Sharing the kinetic energy among the terms of the potential −1/r^(3/2) − 1/√r + r³ in two dimensions

In the continuum in two dimensions, H = −∇² + V(r) (ħ = 1, mass ½), with V(r) = −1/r^(3/2) − 1/√r + r³. Bound the lowest level E for |m| = 1, |m| = 2 and |m| = 4 by splitting H into three one-term problems. Errors, in brackets, are relative to the kinetic energy.

Bounds are rounded outwards (lower ones down, upper ones up), and the scaled levels ε are rounded down. Errors come from the printed numbers.

Give each term a share x of T = −∇². The lowest level of a sum is at least the sum of the lowest levels, which by scaling are ε/x³ for −1/r^(3/2), ε/x^(1/3) for −1/√r and x^(3/5) ε for r³. Each ε is the level for coefficients of unit size. It depends on λ, where the centrifugal term is (λ² − ¼)/r². Validated node counts bound ε from below. The best shares make ⟨T⟩ equal in the pieces' own ground states. Next, λ²/r² can have its own shares y, so that a piece's kinetic part is proportional to x(−d²/dr² − 1/(4r²)) + yλ²/r², and its own λ is λ√(y/x). The best y make the pieces agree on ⟨1/r²⟩ too. Moments are uncertified, as is a piece's slack, which is its energy in the true state minus its lowest level. Errors are measured from the middle of the true level's interval.

For |m| = 1, λ = 1, and the true level has 2.4598 < E < 2.4599, ⟨T⟩ ≈ 3.55 and ⟨1/r²⟩ ≈ 1.97. With ε = −0.0178006, −0.34284 and 4.78991, equal shares give −0.481 − 0.494 + 2.478, or E ≥ 1.50 (27%), and ⟨T⟩ ≈ 4.33, 0.494 and 4.46. Shares 0.349, 0.0754 and 0.5756 give −0.419 − 0.812 + 3.439, or E ≥ 2.20 (7.3%), with ⟨T⟩ ≈ 3.60, 3.59 and 3.58, and ⟨1/r²⟩ ≈ 2.69, 2.21 and 1.71. With both kinds of share:
term | x | y | own λ | ε | level | ⟨1/r²⟩ | share of slack
−1/r^(3/2) | 0.098 | 0.4881 | 2.2317 | −0.000356978 | −0.3793 | 2.02 | 65%
−1/√r | 0.058 | 0.0889 | 1.2380 | −0.312936 | −0.8084 | 2.02 | 16%
r³ | 0.844 | 0.423 | 0.70794 | 3.99923 | 3.6123 | 2.02 | 19%
This sums to E ≥ 2.424 (1.0%), so y removes 86% of the error. The radial function r exp(−½(r/b)²) has ⟨H⟩ ≈ 2/b² − 0.9064025/b^(3/2) − 0.919063/√b + 3.32335b³. At b = 0.759 that is 3.4717 − 1.3708 − 1.0549 + 1.4531, so E ≤ 2.500 (1.1%). The radial function r exp(−½(r/b)^1.8) has ⟨H⟩ ≈ 1.61313/b² − 0.796084/b^(3/2) − 0.876635/√b + 4.68693b³. At b = 0.677 that is 3.5196 − 1.4291 − 1.0654 + 1.4543, so E ≤ 2.480 (0.57%).

For |m| = 2, λ = 2, and the true level has 5.95404 < E < 5.95405, ⟨T⟩ ≈ 4.95 and ⟨1/r²⟩ ≈ 0.828. With ε = −0.000628446, −0.248875 and 7.64711, equal shares give −0.0170 − 0.3589 + 3.9557, or E ≥ 3.57 (48%), and ⟨T⟩ ≈ 0.153, 0.359 and 7.12. Shares 0.139, 0.0464 and 0.8146 give −0.234 − 0.693 + 6.762, or E ≥ 5.83 (2.5%), with ⟨T⟩ ≈ 5.05, 4.98 and 4.98, and ⟨1/r²⟩ ≈ 1.08, 0.950 and 0.803. With both kinds of share:
term | x | y | own λ | ε | level | ⟨1/r²⟩
−1/r^(3/2) | 0.022 | 0.177 | 5.6729 | −0.00000220603 | −0.20718 | 0.827
−1/√r | 0.023 | 0.0575 | 3.1623 | −0.194811 | −0.68502 | 0.831
r³ | 0.955 | 0.7655 | 1.7906 | 7.03166 | 6.84006 | 0.830
This sums to E ≥ 5.9478 (0.13%), so y removes 95% of the error. The radial function r² exp(−½(r/b)²) has ⟨H⟩ ≈ 3/b² − 0.566502/b^(3/2) − 0.80418/√b + 5.81586b³. At b = 0.778 that is 4.95635 − 0.82553 − 0.91172 + 2.73875, so E ≤ 5.9579 (0.078%).

For |m| = 4, λ = 4, and the true level has 12.59729 < E < 12.59730, ⟨T⟩ ≈ 8.57 and ⟨1/r²⟩ ≈ 0.423. With ε = −0.0000155487, −0.170467 and 13.8888, equal shares give −0.0004 − 0.246 + 7.184, or E ≥ 6.93 (66%), and ⟨T⟩ ≈ 0.00378, 0.246 and 12.9. Shares 0.0483, 0.0232 and 0.9285 give −0.1380 − 0.5977 + 13.2842, or E ≥ 12.548 (0.58%), with ⟨T⟩ ≈ 8.57, 8.59 and 8.58, and ⟨1/r²⟩ ≈ 0.493, 0.465 and 0.420. With both kinds of share:
term | x | y | own λ | ε | level | ⟨1/r²⟩
−1/r^(3/2) | 0.006 | 0.0553 | 12.144 | −0.0000000276989 | −0.12824 | 0.423
−1/√r | 0.0089 | 0.0268 | 6.9412 | −0.122715 | −0.59215 | 0.423
r³ | 0.9851 | 0.9179 | 3.8612 | 13.4369 | 13.31641 | 0.423
This sums to E ≥ 12.5960 (0.015%), so y removes 97% of the error. The radial function r⁴ exp(−½(r/b)^2.2) has ⟨H⟩ ≈ 6.377924/b² − 0.409025/b^(3/2) − 0.732176/√b + 8.29805b³. At b = 0.863 that is 8.56363 − 0.51019 − 0.78815 + 5.33345, so E ≤ 12.5988 (0.018%).